The third heavy-hole miniband of a GaAs/AlGaAs superlattice with seven layers in 16.5 nm

At zero in-plane momentum, a heavy hole's envelope u(z) has H = −(d/dz) p (d/dz) + V, with p = (38.1/m) meV nm² for a relative mass m. These model layers repeat without end:

layer | material | d (nm) | V (meV) | m
1 | Al0.3Ga0.7As | 1.5 | 150 | 0.38
2 | GaAs | 3.5 | 0 | 0.35
3 | Al0.3Ga0.7As | 1.5 | 150 | 0.38
4 | GaAs | 3 | 0 | 0.35
5 | Al0.3Ga0.7As | 1.5 | 150 | 0.38
6 | GaAs | 3.5 | 0 | 0.35
7 | Al0.1Ga0.9As | 2 | 50 | 0.36

Enclose miniband 3 for all Bloch vectors, in meV.

All bounds are rounded outwards (lower ones down, upper ones up). Widths, gaps and percentages come from the printed bounds.

A free (Neumann) cut lets u jump, so it can only lower the levels. A hard (Dirichlet) one forces u = 0, and can only raise them. Neither leaves any dependence on the Bloch vector. Cutting all seven interfaces leaves boxes with levels V + p(jπ/d)², from j = 0 if free and j = 1 if hard. Here p ≈ 100.26, 108.857, 100.26, 108.857, 100.26, 108.857, 105.8 and pπ²/d² ≈ 439.8, 87.70, 439.8, 119.4, 439.8, 87.70, 261.1. Rounded outwards, the free levels start 0, 0, 0, 50 and the hard ones 88, 88, 120, 312.

Cutting through the middles of layers 1, 3 and 5 leaves three wells.

between layers | lowest free levels ≥ | lowest hard levels ≤
1 and 3 | 29.8, 114.2 | 46.9, 186.3
3 and 5 | 35.3, 134.2 | 58.4, 231.6
5 and 1 | 26.6, 87.3 | 33.4, 116.4

Sorted, these put miniband 3 in [35.3, 58.4] and miniband 4 above 87.3, which proves a gap between them.

Each level is certified by a count. A layer's solution with end values u and w gives ⟨H − E⟩ = a(u² + w²) − 2buw, where q = √(|E − V|/p), a = pq cot qd and b = pq/sin qd (hyperbolic if E < V). Adding these forms gives an exact Schur complement, a cyclic matrix in which neighbouring interfaces couple by −b (the last by +b if u is antiperiodic). So the levels below E number Σ ⌊qd/π⌋, over layers with E > V, plus that matrix's negative pivots (Wittrick–Williams).

By Floquet theory the bottom of miniband 3 is the third periodic level. At E = 47.4, with p and q unrounded in the later columns:

layer | E − V | q | qd | a | b
1 | −102.6 | 1.0116 | 1.517 | 111.67 | 46.73
2 | 47.4 | 0.6599 | 2.310 | −65.43 | 97.16
3 | −102.6 | 1.0116 | 1.517 | 111.67 | 46.73
4 | 47.4 | 0.6599 | 1.980 | −31.12 | 78.28
5 | −102.6 | 1.0116 | 1.517 | 111.67 | 46.73
6 | 47.4 | 0.6599 | 2.310 | −65.43 | 97.16
7 | −2.6 | 0.1567 | 0.313 | 54.64 | 52.06

From the interface before layer 1, the diagonal is 166.31, 46.24, 46.24, 80.55, 80.55, 46.24, −10.79 and the corner entry −52.06. These rounded entries have pivots 166, 33.1, −239, 89.7, 12.2, −132, 5.1, of the same signs as the exact ones, so the count is 0 + 2 = 2 and the bottom is above 47.4.

The top of miniband 3 is the third antiperiodic level. At E = 48.8:

layer | E − V | q | qd | a | b
1 | −101.2 | 1.0047 | 1.507 | 111.13 | 46.94
2 | 48.8 | 0.6695 | 2.343 | −71.05 | 101.78
3 | −101.2 | 1.0047 | 1.507 | 111.13 | 46.94
4 | 48.8 | 0.6695 | 2.009 | −34.12 | 80.48
5 | −101.2 | 1.0047 | 1.507 | 111.13 | 46.94
6 | 48.8 | 0.6695 | 2.343 | −71.05 | 101.78
7 | −1.2 | 0.1065 | 0.213 | 53.71 | 52.52

From the interface before layer 1, the diagonal is 164.84, 40.08, 40.08, 77.01, 77.01, 40.08, −17.34 and the corner entry 52.52. These rounded entries have pivots 165, 26.7, −348, 83.3, −0.70, 3180, −4.3, of the same signs as the exact ones, so the count is 0 + 3 = 3 and the top is below 48.8.

Bisecting on the same count gives the levels for each choice of cut:

cut at | bottom ≥ | top ≤ | excess over the last row's width | time
every interface | 0 | 120 | 9500% | –
every barrier | 35.3 | 58.4 | 1748% | 0.4 s
middle of layer 1 only | 47.15 | 49.67 | 102% | 0.1 s on average
middle of layer 2 only | 37.6 | 96.6 | 4620% | –
middle of layer 3 only | 40.9 | 51.6 | 756% | –
middle of layer 4 only | 46.5 | 96.7 | 3916% | –
middle of layer 5 only | 43.20 | 52.88 | 674% | –
middle of layer 6 only | 37.2 | 81.0 | 3404% | –
middle of layer 7 only | 47.36 | 49.54 | 74% | –
no cut | 47.48 | 48.73 | – | 84 ms

The free cut in layer 3 loses about 6.6 at the bottom. Adding γu² just after it and subtracting γu² just before it changes nothing in the uncut crystal, but makes the bound 45.99 at γ = 100, 47.48 at γ = 200 and 44.24 at γ = 400 meV nm. These γ are chosen from the uncut crystal's edge state, as about half, once and twice its p(du/dz)/u ≈ 199 there.

With no cut, the bottom is also at most 47.49 and the top at least 48.72, so the width lies in [1.23, 1.25]. Miniband 2 ends in [36.30, 36.31], so the gap below lies in [11.17, 11.19]. Miniband 4 starts in [97.42, 97.43], so the gap above lies in [48.69, 48.71].